Density-matrix bounds for Br₂ and NO⁺ at infinite separation

A is dibromine (Br₂). The bond length is set to 2.30 Å. H_A is its Coulomb Hamiltonian in the natural orbitals of a ¹Ag CASSCF(10,6)/def2-TZVP solution (D2h labels), with 30 inner orbitals (8 ag, 1 b₁g, 3 b₂g, 3 b₃g, 1 au, 8 b₁u, 3 b₂u, 3 b₃u) kept full. It is counted from the determinant with occupations |222220⟩, at −5144.8199 hartree.
1 (b₂u), 2 (b₃u): π; Br 4p 99%
3 (b₂g), 4 (b₃g): π*; Br 4p 100%
5 (ag): σ; Br 4p 96%
6 (b₁u): σ*; Br 4p 93%

B is the nitrosonium ion (NO⁺). The bond length is set to 1.06 Å. H_B is its Coulomb Hamiltonian in the natural orbitals of a ¹A₁ CASSCF(4,4)/def2-SVP solution (C2v labels), with 5 inner orbitals (5 a₁) kept full. It is counted from the determinant with occupations |2200⟩, at −128.7985 hartree.
7 (b₁), 8 (b₂): π; O 2p 62%, N 2p 36%
9 (b₁), 10 (b₂): π*; N 2p 61%, O 2p 35%

E is the lowest energy, in millihartree (mEh), of H = H_A + H_B with 14 electrons, in any spin and shared in any way between these fixed orbitals. This finite model is defined by its integrals in double precision, and its lower bounds say nothing about the continuum. Does a lower bound for the whole equal the sum of those for the parts?

Energy bounds are rounded outwards (lower ones down, upper ones up). The gaps and percentages that follow come from the printed numbers.

⟨H⟩ is linear in the one- and two-electron density matrices (the moments), so its minimum under conditions that every state obeys is a lower bound, here certified in interval arithmetic. The minimizing moments are called the optimum. With annihilators a, occupations n = a†a and their total N, ⟨Y†Y⟩ ≥ 0 for any linear combination Y of monomials aa (D), a†a† (Q) or a†a (G). For aaa (T1) or a†aa (T2), the three-electron terms cancel in ⟨Y†Y + YY†⟩ ≥ 0. T2′ is ⟨Y†Y + CC†⟩ ≥ 0, where C is of type a†aa and Y adds single annihilators to it.

With 10 electrons, A's lowest singlet has the leading weights |222220⟩ 0.970, |222202⟩ 0.028, |222022⟩ 0.00095, |220222⟩ 0.00095. With 4 electrons, B's lowest singlet has the leading weights |2200⟩ 0.936, |1111⟩ 0.025, |0220⟩ 0.018, |2002⟩ 0.018. H conserves N_A, the number of electrons on A, so each part can be bounded alone at each charge, by DQG from below and full CI from above.
N_A | charges | spins of the trial states | E_A in | E_B in | sum in
8 | Br₂²⁺ + NO⁻ | 1, 1 | [1031.5, 1040.0] | [266.8, 266.9] | [1298.3, 1306.9]
9 | Br₂⁺ + NO | 1/2, 1/2 | [362.9, 366.8] | [−244.2, −232.3] | [118.7, 134.5]
10 | Br₂ + NO⁺ | 0, 0 | [−21.190, −21.189] | [−115.490, −111.548] | [−136.680, −132.737]
11 | Br₂⁻ + NO²⁺ | 1/2, 1/2 | [49.5, 49.6] | [1066.1, 1079.8] | [1115.6, 1129.4]
12 | Br₂²⁻ + NO³⁺ | 0, 1 | [493.8, 493.9] | [2832.8, 2832.9] | [3326.6, 3326.8]
By the same method, the other splits lie above 3499. So −136.680 ≤ E ≤ −132.737, and this model's lowest split is Br₂ + NO⁺. T1 and T2′ on each part raise the lower bound to −134.005. The trial energy of Br₂⁺ + NO is 267.237 mEh higher. This transfer energy is not the real species', since the orbitals were optimized for Br₂ + NO⁺, and favour those charges. The correlation energy, −E, is thus 132.737 mEh.

Now bound all 10 orbitals together, with spin-averaged moments and only ⟨X(N − 14)⟩ = 0 for X = 1 or a†a. The integer cuts are ⟨(N_A − j)(N_A − j − 1)⟩ ≥ 0 for whole j, which hold since no integer lies between j and j + 1. Gaps are to the numerically exact trial energy, −132.737. The last four columns are rounded, uncertified moments of each optimum.
conditions | E ≥ | gap over correlation energy | seconds | ⟨N_A⟩ | its variance | ⟨H_A⟩ | ⟨H_B⟩
DQ | −1931 | 1355% | 0.05 | 9.000 | −6.000 | −425.8 | −1504.9
DQ, and variance ≥ 0 | −470 | 254% | 0.06 | 9.799 | 0.000 | −8.0 | −461.8
DQG | −149.84 | 13% | 0.1 | 9.830 | 0.009 | 30.5 | −180.3
DQG+T1 | −138.24 | 4.1% | 0.3 | 9.955 | 0.007 | −9.2 | −129.0
DQG, plus T1 and T2′ on each part | −137.49 | 3.6% | 0.3 | 9.957 | 0.005 | −8.7 | −128.8
DQG+T1+T2′ | −134.048 | 0.99% | 1.3 | 9.997 | 0.000 | −20.4 | −113.6
DQG and integer cuts | −136.95 | 3.2% | 0.1 | 9.999 | 0.001 | −21.0 | −116.0
DQG+T1+T2′ and integer cuts | −134.004 | 0.95% | 1.0 | 10.000 | 0.000 | −21.2 | −112.8

DQ allows a negative variance, which G forbids with Y = N_A − 9.000. Variance ≥ 0 alone brings 82% of G's gain. DQG on the whole is 13.16 mEh (9.9% of the correlation energy) below DQG on the parts. Its occupations are 1.99, 1.99, 1.89, 1.89, 1.94, 0.12, 1.92, 1.92, 0.16, 0.16, against 2.00, 2.00, 2.00, 2.00, 1.94, 0.06, 1.93, 1.93, 0.07, 0.07 in Ψ, the product of the two trial states, each averaged over its spin. The optimum has a fractional charge with less variance than any state could have: ⟨(N_A − 9)(N_A − 10)⟩ = 0.009 − 0.830×0.170 = −0.132. The integer cuts close 75% of the DQG gap, where T1 and T2′ close 92%. The line through A's lower bounds at 9 and 10 electrons passes under those at every other charge, shown or not, so H_A ≥ 362.9 − 384.090(N_A − 9). At ⟨N_A⟩ − 9 = 0.8304 that asks for 43.9, and the optimum's 30.5 breaks it. The line through B's lower bounds at 4 and 5 electrons passes under those at every other charge, shown or not, so H_B ≥ −115.490 − 128.710(N_B − 4). At ⟨N_B⟩ − 4 = 0.1696 that asks for −137.4, and the optimum's −180.3 breaks it.

The DQG optimum violates T1 within one part, for example on orbitals 8 [B: π], 9 [B: π*] and 10 [B: π*]. For Y = a₁₀↑a₉↓a₈↑ (braces are anticommutators), {Y†, Y} = n₈↑n₉↓n₁₀↑ + (1−n₈↑)(1−n₉↓)(1−n₁₀↑) = 1 − n₈↑ − n₉↓ − n₁₀↑ + n₈↑n₉↓ + n₈↑n₁₀↑ + n₉↓n₁₀↑ has the mean 0.002 in Ψ, but −0.008 in that optimum. Adding this inequality gives E ≥ −149.59, closing 1.5% of the gap.

The DQG optimum violates T2 within one part, for example on orbitals 7 [B: π], 8 [B: π], 9 [B: π*] and 10 [B: π*]. Take Y₁ = a†₈↓a₁₀↑a₇↓ and Y₂ = a†₈↓a₉↓a₈↑.
rounded mean of | Ψ | DQG
{Y₁†, Y₁} = n₇↓(1−n₈↓)n₁₀↑ + (1−n₇↓)n₈↓(1−n₁₀↑) = n₈↓ − n₇↓n₈↓ + n₇↓n₁₀↑ − n₈↓n₁₀↑ | 0.039 | 0.046
{Y₂†, Y₂} = n₈↑(1−n₈↓)n₉↓ + (1−n₈↑)n₈↓(1−n₉↓) | 0.009 | 0.000
{Y₁†, Y₂} = [(1−n₈↓) + n₈↓]a†₇↓a†₁₀↑a₉↓a₈↑ = a†₇↓a†₁₀↑a₉↓a₈↑ | 0.016 | 0.017
In the last column Y₂ has a mean square of about zero, which by Cauchy–Schwarz leaves no room for such a cross term. For Y = Y₁ − 2Y₂, ⟨Y†Y + YY†⟩ = 0.046 + 4×0.000 − 4×0.017 = −0.022, against 0.011 in Ψ. Adding this 2×2 block gives E ≥ −149.52, closing 1.9% of the gap.

With the integer cuts, the DQG optimum violates T1 within one part, for example on orbitals 7 [B: π], 8 [B: π], 9 [B: π*] and 10 [B: π*]. Take Y₁ = a₁₀↓a₁₀↑a₇↑ and Y₂ = a₁₀↑a₉↑a₈↓.
rounded mean of | Ψ | DQG
{Y₁†, Y₁} = n₇↑n₁₀↑n₁₀↓ + (1−n₇↑)(1−n₁₀↑)(1−n₁₀↓) = 1 − n₇↑ − n₁₀↑ − n₁₀↓ + n₇↑n₁₀↑ + n₇↑n₁₀↓ + n₁₀↑n₁₀↓ | 0.0370 | 0.0405
{Y₂†, Y₂} = n₈↓n₉↑n₁₀↑ + (1−n₈↓)(1−n₉↑)(1−n₁₀↑) | 0.0074 | 0.0059
{Y₁†, Y₂} = −[n₁₀↑ + (1−n₁₀↑)]a†₇↑a†₁₀↓a₉↑a₈↓ = −a†₇↑a†₁₀↓a₉↑a₈↓ | −0.0165 | −0.0193
In the last column the cross term's size exceeds the Cauchy–Schwarz limit √(0.0405×0.0059) = 0.0155. For Y = Y₁ + 2Y₂, ⟨Y†Y + YY†⟩ = 0.0405 + 4×0.0059 − 4×0.0193 = −0.0131, against 0.0006 in Ψ. Adding this 2×2 block gives E ≥ −136.60, closing 8.3% of the gap.

With the integer cuts, the DQG optimum violates T2 within one part, for example on orbitals 7 [B: π], 8 [B: π], 9 [B: π*] and 10 [B: π*]. Take Y₁ = a†₉↓a₁₀↓a₁₀↑ and Y₂ = a†₇↓a₁₀↓a₈↑.
rounded mean of | Ψ | DQG
{Y₁†, Y₁} = (1−n₉↓)n₁₀↑n₁₀↓ + n₉↓(1−n₁₀↑)(1−n₁₀↓) = n₉↓ − n₉↓n₁₀↑ − n₉↓n₁₀↓ + n₁₀↑n₁₀↓ | 0.0377 | 0.0438
{Y₂†, Y₂} = (1−n₇↓)n₈↑n₁₀↓ + n₇↓(1−n₈↑)(1−n₁₀↓) | 0.0081 | 0.0063
{Y₁†, Y₂} = [n₁₀↓ + (1−n₁₀↓)]a†₇↓a†₁₀↑a₉↓a₈↑ = a†₇↓a†₁₀↑a₉↓a₈↑ | 0.0165 | 0.0193
In the last column the cross term's size exceeds the Cauchy–Schwarz limit √(0.0438×0.0063) = 0.0166. For Y = Y₁ − 2Y₂, ⟨Y†Y + YY†⟩ = 0.0438 + 4×0.0063 − 4×0.0193 = −0.0082, against 0.0041 in Ψ. Adding this 2×2 block gives E ≥ −136.78, closing 4.0% of the gap. Some tries that closed less are left out.